The monomer–dimer gas on the stacked square–octagon lattice

The infinite stacked square–octagon lattice has sites A, B, C and D in each cell (r₁,r₂,r₃). The bonds are A–A(0,0,1), A–B, A–C, A–D(0,−1,0), B–B(0,0,1), B–C(−1,0,0), B–D, C–C(0,0,1), C–D, D–D(0,0,1) and their translates, where a bare letter means cell 0. Dimers cover bonds, no two sharing a site, with activity z = 1. Bound the pressure p = lim (ln Z)/N per site.

Bounds are rounded outwards (lower ones down, upper ones up). Gaps and percentages come from the printed numbers.

By Heilmann–Lieb the matching polynomial's roots are real, with squares x ≤ 4(5 − 1) = 16. So p is the mean of g(x) = ½ ln(1 + x), whose derivatives alternate in sign. By Godsil, ⟨xᵏ⟩ counts closed walks of length 2k on the tree of self-avoiding paths.

From any site, the paths of 1, 2, … steps number 5, 20, 80, 306, 1182, and the closed walks of 2, 4, … steps 5, 5² + 5×4 = 45, 5³ + 2×5×20 + 5×4² + 80 = 485, then 5711 and 70885.
With seven rings of 4 bonds per cell, the mean first departs from that on the tree of all non-reversing paths at k = 4: 5725 − 8×7/4 = 5711.

For k = 0, 1, …, the moments mₖ = ⟨xᵏ⟩ begin 1, 5, 45, 485, 5711, 70885, 911091, 12004865. The means of (16 − x)xᵏ begin 11, 35, 235, 2049, 20491, 223069.

A Gauss, Radau or Lobatto rule replaces the spectrum by a few weighted nodes with the same moments up to order K, fixing none, one or both ends of x's range as nodes. The others are the roots of a polynomial that is orthogonal under the weight which vanishes at those ends. The rule integrates a Hermite interpolant of g, whose remainder has one sign, so rules with a node at 0 give lower bounds and the others upper bounds.
K = 1: Lobatto gives (11/16) g(0) + (5/16) g(16), so p ≥ 0.442.
   Gauss gives g(5), so p ≤ 0.896.
K = 2: Radau gives (4/9) g(0) + (5/9) g(9), so p ≥ 0.639.
   Radau gives (121/141) g(35/11) + (20/141) g(16) ≈ 0.614 + 0.201, so p ≤ 0.815.
K = 3: Lobatto gives (17/47) g(0) + (343/611) g(47/7) + (1/13) g(16) ≈ 0 + 0.573 + 0.109, so p ≥ 0.682.
   Gauss, from the roots of x² − 13x + 20, gives 0.6590 g((13 − √89)/2) + 0.3410 g((13 + √89)/2) ≈ 0.337 + 0.427, so p ≤ 0.764.
K = 4: Radau, from the roots of 40x² − 673x + 2177, gives (612/2177) g(0) + 0.48900 g(4.3696) + 0.2299 g(12.46) ≈ 0 + 0.4109 + 0.2988, so p ≥ 0.709.
   Radau, from the roots of 40x² − 421x + 485, gives 0.5721 g(1.317) + 0.3828 g(9.208) + (180/3989) g(16) ≈ 0.240 + 0.445 + 0.064, so p ≤ 0.749.
K = 5: Lobatto, from the roots of 8245x² − 117835x + 308492, gives 0.2445 g(0) + 0.451245 g(3.45160) + 0.27632 g(10.840) + 0.02795 g(16) ≈ 0 + 0.33691 + 0.34146 + 0.03959, so p ≥ 0.717.
   Gauss, from the roots of 510x³ − 10570x² + 53617x − 39785, gives 0.4717 g(0.8922) + 0.3641 g(6.615) + 0.1642 g(13.22) ≈ 0.150 + 0.370 + 0.218, so p ≤ 0.738.
K = 6: Radau, from the roots of 39785x³ − 975735x² + 6726110x − 11331122, gives 0.2041 g(0) + 0.39265 g(2.4971) + 0.27990 g(8.3206) + 0.12333 g(13.707) ≈ 0 + 0.24579 + 0.31240 + 0.16578, so p ≥ 0.723.
   Radau, from the roots of 201127x³ − 3654473x² + 15735090x − 9457838, gives 0.42256 g(0.7152) + 0.35277 g(5.500) + 0.20696 g(11.955) + 0.017713 g(16) ≈ 0.1140 + 0.3302 + 0.2651 + 0.0251, so p ≤ 0.735.

Gaps are relative to the last row's midpoint, p ≈ 0.729, and some odd K are skipped.
K | p ≥ | p ≤ | gap/p
6 | 0.723 | 0.735 | 1.6%
7 | 0.7259 | 0.7315 | 0.77%
8 | 0.7275 | 0.7305 | 0.41%
10 | 0.72852 | 0.72941 | 0.12%
12 | 0.72881 | 0.72909 | 0.038%
These rules and 12 exact moments took 1 s. The Mayer series begins 5/2 − 45/4 + 485/6 − 5711/8 ≈ −641.8, with growing terms. Over a range of z, K = 8 gives:
z | p ≥ | p ≤
1/4 | 0.344543 | 0.344581
1/2 | 0.51673 | 0.51719
1 | 0.7275 | 0.7305
2 | 0.969 | 0.981
4 | 1.231 | 1.263
10 | 1.598 | 1.672

The covered share of the sites is ρ = ⟨zx/(1 + zx)⟩. Its derivatives in x alternate too, and the rules without the top node are Padé approximants. These are the first few.
ρ ≤ 5z/(1 + 5z) ≤ 0.8334
ρ ≥ 5z/(1 + 9z) = 0.5000
ρ ≤ (5z + 20z²)/(1 + 13z + 20z²) ≤ 0.7353
ρ ≥ (200z + 1565z²)/(40 + 673z + 2177z²) ≥ 0.6107
ρ ≤ (2550z + 29900z² + 39785z³)/(510 + 10570z + 53617z² + 39785z³) ≤ 0.6914
K = 12 gives 0.6627 ≤ ρ ≤ 0.6646. The Bethe approximation, which ignores rings, gives p ≈ 0.72784, and that lies 0.13% of p below the lower bound. As z → ∞, the upper rule for ½⟨ln x⟩ puts the entropy of close-packed dimers at most 0.4470 per site, where the Brègman–Kahn–Lovász bound ln(5!)/10 is 0.4788.